Counting the levels of Be³⁺ beside an antiproton under −0.5 at R = 10

An electron in ℝ³ has H = −½Δ − 4/r_A + 1/r_B in atomic units, with A and B fixed 10 apart. How many states, not counting spin, lie below E = −0.5?

Intervals for energies are rounded outwards (lower ends down, upper ends up). The percentage comes from the printed numbers.

The united atom, of charge 3, has n < 3 there, or 1 + 4 = 5 states. Separate atoms, each shifted by the other charge over R, have 1 + 4 + 9 = 14 on A under −3/5. The classical phase space holds 16.3. None of this is a proof.

With ξ = (r_A+r_B)/10, η = (r_B−r_A)/10 and axial angular momentum ±m, 2r_Ar_B(H + 0.5) splits into
X = −∂(ξ²−1)∂ + m²/(ξ²−1) + 25(ξ²−1) − 30ξ and Y = −∂(1−η²)∂ + m²/(1−η²) + 25(1−η²) − 50η.
Its positive prefactor keeps the number of negative directions, so each pair of eigenvalues with αᵢ + βⱼ < 0 is one level under −0.5, whose united-atom name has l = j+m and n = i+l+1. On Laguerre and Legendre series X and Y are diagonal plus squares. Dropping all squares gives αᵢ ≥ 10(2i+m+1) − m²/4 − 36 and βⱼ ≥ l(l+1) − 50. Keeping the squares among the first N and L coefficients raises these floors, and setting the other coefficients to zero gives ceilings. That brackets the number of levels at each m:
N | L | m=0 | m=1 | m=2 | m≥3 | states | time
0 | 0 | 0–26 | 0–19 | 0–12 | 0–9 | 0–106 | 1 ms
2 | 3 | 2–20 | 2–12 | 1–6 | 0–2 | 8–60 | 8 ms
3 | 5 | 5–14 | 3–6 | 1–4 | 0–1 | 13–36 | 10 ms
4 | 7 | 6–8 | 3 | 1 | 0 | 14–16 | 10 ms
5 | 9 | 6 | 3 | 1 | 0 | 14 | 10 ms

Here are the eigenvalues, each certified to a unit in its last place, and the last β with which each α has a negative sum. All of them grow with m, so the first empty m ends the list.
m = 0: α = −22.2, −4.0, 18.2, 43.4, …; β = −36.6, −11.0, 11.7, 30.8, …. −22.2 pairs up to 11.7 (1sσ to 3dσ); −4.0 pairs up to −11.0 (2sσ, 3pσ); 18.2 pairs up to −36.6 (3sσ).
m = 1: α = −14.2, 6.2, 30.0, …; β = −23.0, 1.2, 22.3, …. −14.2 pairs up to 1.2 (2pπ, 3dπ); 6.2 pairs up to −23.0 (3pπ).
m = 2: α = −6.0, 16.3, …; β = −9.1, 13.8, …. −6.0 pairs up to −9.1 (3dδ).
m = 3: α = 2.3, …; β = 5.2, …. No sum is negative.
That makes exactly 6 + 2×(3 + 1) = 14 states.

Compared with the united atom, 3pπ, 3pσ, 3dσ, 3dδ, 3sσ and 3dπ have sunk below −0.5. The last level in is 3dσ, in [−0.762, −0.761], and the first out is 4sσ, in [−0.432, −0.431]. Phase space was 16% too high.

At R = 5, X's last terms become 6.25(ξ²−1) − 15ξ, and Y's 6.25(1−η²) − 25η.
m = 0: α = −12.5, −3.8, 8.3, 23.1, …; β = −17.0, −1.8, 10.9, 20.6, …. −12.5 pairs up to 10.9 (1sσ to 3dσ); −3.8 pairs up to −1.8 (2sσ, 3pσ); 8.3 pairs up to −17.0 (3sσ).
m = 1: α = −9.4, 1.4, 15.0, …; β = −8.7, 5.4, 17.0, …. −9.4 pairs up to 5.4 (2pπ, 3dπ); 1.4 pairs up to −8.7 (3pπ).
m = 2: α = −6.0, 6.5, …; β = 0.1, 13.3, …. −6.0 pairs up to 0.1 (3dδ).
m = 3: α = −2.4, …; β = 9.6, …. No sum is negative.
That makes exactly 6 + 2×(3 + 1) = 14 states.

At R = 20, X's last terms become 100(ξ²−1) − 60ξ, and Y's 100(1−η²) − 100η.
m = 0: α = −42.1, −4.0, 38.1, 83.7, …; β = −76.3, −30.5, 11.9, 50.5, …. −42.1 pairs up to 11.9 (1sσ to 3dσ); −4.0 pairs up to −30.5 (2sσ, 3pσ); 38.1 pairs up to −76.3 (3sσ).
m = 1: α = −24.1, 16.1, 60.0, …; β = −52.5, −8.3, 32.2, …. −24.1 pairs up to −8.3 (2pπ, 3dπ); 16.1 pairs up to −52.5 (3pπ).
m = 2: α = −6.0, 36.2, …; β = −28.6, 13.9, …. −6.0 pairs up to −28.6 (3dδ).
m = 3: α = 12.2, …; β = −4.4, …. No sum is negative.
That makes exactly 6 + 2×(3 + 1) = 14 states.